Barta's bound for the XXZ model on a ring of 11 with one edge capped

For 12 spins 1/2, H = Σ (−SᵢˣSⱼˣ − SᵢʸSⱼʸ + 2 SᵢᶻSⱼᶻ) over 13 bonds: 1–2, 1–11, 1–12, 2–3, 2–12, 3–4, 4–5, 5–6, 6–7, 7–8, 8–9, 9–10, 10–11. Bound the lowest energy E with total Sᶻ = 0, and the step from E to the lowest energy with Sᶻ = 1.

Bounds are rounded outwards (lower ones down, upper ones up) unless marked “about”, and the stars' minima are rounded down. Errors and the step's range come from the printed bounds.

Every exchange element is −1/2, though the graph has odd loops, so E ≥ min Hψ/ψ for any ψ > 0 on the 924 configurations with 6 spins down. If a counts antiparallel bonds, ψ = 1 has Hψ/ψ = 6.5 − 1.5a. As a is at most 12 and averages 13×2×6×6/(12×11) = 78/11, −11.5 ≤ E ≤ −4.136.

Take ψ = tᵃ with t = 1.66. Exchanging an antiparallel bond's spins adds −½t^(the change in a) to the diagonal energy. The worst configuration at each a:
a | configurations | down spins of the worst | Hψ/ψ
12 | 2 | {1,2,4,6,8,10} | −5.5 − ½(4t⁻¹ + 8t⁻²) ≥ −8.157
11 | 20 | {1,3,5,7,9,11} | −4.5 − ½(t + 2 + t⁻¹ + 7t⁻²) ≥ −7.902
10 | 40 | {1,2,4,6,8,9} | −3.5 − ½(t² + t + 1 + 3t⁻¹ + 4t⁻²) ≥ −7.838
9 | 160 | {1,3,5,7,8,11} | −2.5 − ½(2t² + t + 2 + t⁻¹ + 3t⁻²) ≥ −7.932
8 | 140 | {1,2,4,5,8,9} | −1.5 − ½(3t² + t + 1 + 3t⁻¹) ≥ −7.868
7 | 240 | {1,3,4,7,8,11} | −0.5 − ½(4t² + 2t + 1) ≥ −8.172
6 | 160 | {3,4,6,7,10,11} | 0.5 − ½(2t³ + 2t² + 2) ≥ −7.830
5 | 80 | {2,3,4,5,8,9} | 1.5 − ½(4t² + t) ≥ −4.842
4 | 70 | {3,4,5,6,10,11} | 2.5 − ½(2t³ + 2t²) ≥ −4.830
3 | 4 | {2…7} | 3.5 − ½(2t² + t) ≥ −0.086
2 | 8 | {3…8} | 4.5 − ½(t³ + t²) ≥ 0.835
So E ≥ −8.172. Raising t worsens the row a = 7, and lowering it a = 12. Numerically, those values of a hold 1.2% and 26% of the true state's weight.

For comparison, a star of d bonds with Sᶻ = m has its lowest level at −Δ/4 − ½√((d+1)²/4 + (Δ² − 1)m²) if |m| ≤ (d − 1)/2, where Δ = 2 is the zz coupling. Its polarized states, at Δd/4, lie higher. H is half the sum of the stars of 2 and 3 bonds around every site, with the minima −0.5 − ½√(1.5² + 3×0.5²) and −0.5 − ½√(2² + 3×1²), so E ≥ ½(−10×1.367 − 2×1.823) = −8.658.

The eigenvector certifies −7.40505 ≤ E ≤ −7.40504. Barta's and Rayleigh's bounds, each optimized, with parameters counted after symmetry and errors relative to that upper end:
  tᵃ (1 parameter): −8.161 (10%) and −7.193 (2.9%)
  a factor per bond (7 parameters): −8.085 (9.2%) and −7.226 (2.4%)
  + pairs at distance 2 (14 parameters, 0.1 s): −7.851 (6.0%) and −7.304 (1.4%)
  + all pairs (29 parameters, 0.2 s): −7.521 (1.6%) and −7.3983 (0.091%)
Rayleigh's best t is about 2.075, and at its unrounded value Barta's bound is about −13.7.

With 5 spins down, such functions give [−6.985, −6.8609]. So by them alone the step lies between −6.985 + 7.3983 = 0.4133 and −6.8609 + 7.521 = 0.6601. That sector's eigenvector certifies [−6.86651, −6.86650], and the two eigenvectors narrow the difference to [0.53853, 0.53855].